Sums of squares for a spin-½ chain with XXZ, ZX and X terms

Each site n ∈ ℤ has a spin ½, with Pauli matrices Xₙ, Yₙ, Zₙ, and

H = Σₙ [−XₙXₙ₊₁Zₙ₊₂ + ZₙXₙ₊₁ − 0.5 Xₙ].

Bound the ground-state energy per site, e, by writing H as a constant plus squares.

Bounds are rounded outwards (lower ones down, upper ones up). Gaps come from the printed numbers.

Term by term, e ≥ −2.5. Anticommuting terms do better, with a term shared among its translates where that helps: (Z₁X₂ − 0.5X₁)² = 1.25 and (−(1/3)X₁X₂Z₃ − (1/3)X₂X₃Z₄ − (1/3)X₃X₄Z₅)² = 1/3, so e ≥ −√1.25 − √(1/3) ≥ −1.696.

A square A†A has a nonnegative mean, and a Pauli string's lies in [−1, 1]. Write ≃ for equality once summed over translates.
A = 4 − 2iY₁X₂ + 4Z₁X₂ − X₁X₂Z₃ has A†A = 37 − 16X₁ + 32Z₁X₂ − 4Z₁Z₃ − 8X₁X₂Z₃.
B = 5 + 2iY₂X₃ − 3X₁X₂Z₃ − 4X₂X₃Z₄ − 3X₃X₄Z₅ has B†B = 63 + 16Z₂Z₄ − 30X₁X₂Z₃ − 40X₂X₃Z₄ − 30X₃X₄Z₅ ≃ 63 + 16Z₁Z₃ − 100X₁X₂Z₃.
The summand of H is then ≃ 0.03125 A†A + 0.0075 B†B − 1.62875 + 0.005 Z₁Z₃, so e ≥ −1.62875 − 0.005 = −1.63375.

A better choice:
C = 11 − 2iY₁ + 3Z₃ + 3iY₂X₃ − 2Z₂X₃ + Z₃X₄ − 7X₁X₂Z₃ − 5X₂X₃Z₄ − 8X₃X₄Z₅ has C†C = 286 − 12X₂ + 66Z₃ + 6X₄ − 42X₁X₂ − 18Y₂Y₃ − 44Z₂X₃ + 22Z₃X₄ + 30Z₂Z₄ − 154X₁X₂Z₃ + 28X₁Y₂Y₃ − 12Y₁Y₂X₃ − 28Z₁X₂Z₃ − 110X₂X₃Z₄ − 10X₂Y₃Y₄ − 6Y₂Y₃X₄ − 176X₃X₄Z₅ − 14X₁X₂X₄ + 32Z₂X₄Z₅ ≃ 286 − 6X₁ + 66Z₁ − 42X₁X₂ − 18Y₁Y₂ − 22Z₁X₂ + 30Z₁Z₃ − 440X₁X₂Z₃ + 18X₁Y₂Y₃ − 18Y₁Y₂X₃ − 28Z₁X₂Z₃ − 14X₁X₂X₄ + 32Z₁X₃Z₄.
D = 10 + iY₁ + 2Z₃ + 4Z₁X₂ − 3iY₂X₃ + 7Z₂X₃ − 2X₁X₂Z₃ − 3X₂X₃Z₄ has D†D = 192 − 42X₂ + 40Z₃ + 80Z₁X₂ + 12Y₂Y₃ + 140Z₂X₃ − 18Z₂Z₄ − 40X₁X₂Z₃ − 28X₁Y₂Y₃ − 6Y₁Y₂X₃ + 20Z₁X₂Z₃ + 24Z₁Z₂X₃ − 60X₂X₃Z₄ − 24Z₁X₃Z₄ ≃ 192 − 42X₁ + 40Z₁ + 12Y₁Y₂ + 220Z₁X₂ − 18Z₁Z₃ − 100X₁X₂Z₃ − 28X₁Y₂Y₃ − 6Y₁Y₂X₃ + 20Z₁X₂Z₃ + 24Z₁Z₂X₃ − 24Z₁X₃Z₄.
E = 5 + iY₁ − 3Z₂ − 2X₃ − 3iY₂X₃ + 6Z₂X₃ + 3Z₃X₄ + X₁X₂Z₃ has E†E = 94 − 36X₂ − 54Z₂ − 56X₃ + 18X₂X₃ + 72Z₂X₃ + 30Z₃X₄ + 10X₁X₂Z₃ + 12X₁Y₂Y₃ − 6Y₁Y₂X₃ − 2Z₁X₂Z₃ + 18Y₂Y₃X₄ − 18Z₂Z₃X₄ + 6X₁X₂X₄ ≃ 94 − 92X₁ − 54Z₁ + 18X₁X₂ + 102Z₁X₂ + 10X₁X₂Z₃ + 12X₁Y₂Y₃ + 12Y₁Y₂X₃ − 2Z₁X₂Z₃ − 18Z₁Z₂X₃ + 6X₁X₂X₄.
The summand of H is then ≃ 0.00172 C†C + 0.00283 D†D + 0.004 E†E − 1.41128 − 0.00282 X₁ − 0.01072 Z₁ + 0.00024 X₁X₂ − 0.003 Y₁Y₂ + 0.00724 Z₁X₂ − 0.00066 Z₁Z₃ − 0.0002 X₁X₂Z₃ + 0.00028 X₁Y₂Y₃ − 0.00006 Y₁Y₂X₃ − 0.00044 Z₁X₂Z₃ + 0.00408 Z₁Z₂X₃ + 0.00008 X₁X₂X₄ + 0.01288 Z₁X₃Z₄, so e ≥ −1.45398, after subtracting the sizes of the leftover strings.

Matrix-product states of bond dimension χ give e ≤ −1.126 (χ = 2), −1.168 (χ = 4), −1.188 (χ = 8), −1.190 (χ = 16) and −1.191 (χ = 32). From its unrounded means, the best has ⟨C†C⟩ = 66.5, ⟨D†D⟩ = 19 and ⟨E†E⟩ = 14.7. With their weights these contribute 0.114 + 0.054 + 0.059 = 0.227 to its excess of about 0.263 over −1.45398, and the leftover strings the rest. The best product state found has −0.959, which puts the correlation energy at about 0.232. Gaps to −1.191 below are fractions of that.

A semidefinite program finds the best squares built from all strings, of limited length, in a window of sites, with leftover terms of H bounded by their size:

most factors | most sites spanned | window | strings | e ≥ | gap | time
1 | 1 | 4 | 13 | −2.095 | 390% | 0.02 s
1 | 1 | 12 | 37 | −2.093 | 389% | 0.04 s
2 | 2 | 4 | 40 | −1.411 | 95% | 0.03 s
2 | 2 | 10 | 112 | −1.371 | 78% | 0.5 s
2 | 3 | 6 | 100 | −1.297 | 46% | 0.4 s
3 | 3 | 4 | 112 | −1.382 | 82% | 0.2 s
3 | 3 | 6 | 208 | −1.242 | 22% | 3 s
2 | 3 | 10 | 184 | −1.287 | 41% | 2 s

So −1.242 ≤ e ≤ −1.191. The lower bound comes from the row (3, 3, 6), by a separate certificate that is not printed. The row (2, 3, 6) falls from −1.297 to −1.317 when the squares may not use XₙZₙ₊₁ anywhere, −1.315 without Xₙ, −1.312 without Yₙ, −1.309 without YₙZₙ₊₁, −1.308 without Zₙ, −1.307 without XₙYₙ₊₁, −1.301 without XₙXₙ₊₁ and −1.301 without ZₙXₙ₊₁. Other strings, which it uses no more than these, were not tested.

uncertified mean | best row's optimum | trial state
XₙXₙ₊₁Zₙ₊₂ | 0.506 | 0.452
ZₙXₙ₊₁ | −0.600 | −0.588
Xₙ | 0.271 | 0.303
Zₙ | −0.161 | −0.200
XₙXₙ₊₁ | −0.017 | −0.005
YₙYₙ₊₁ | −0.163 | −0.178
ZₙZₙ₊₂ | −0.017 | −0.019
XₙYₙ₊₁Yₙ₊₂ | −0.434 | −0.371
YₙYₙ₊₁Xₙ₊₂ | 0.030 | 0.039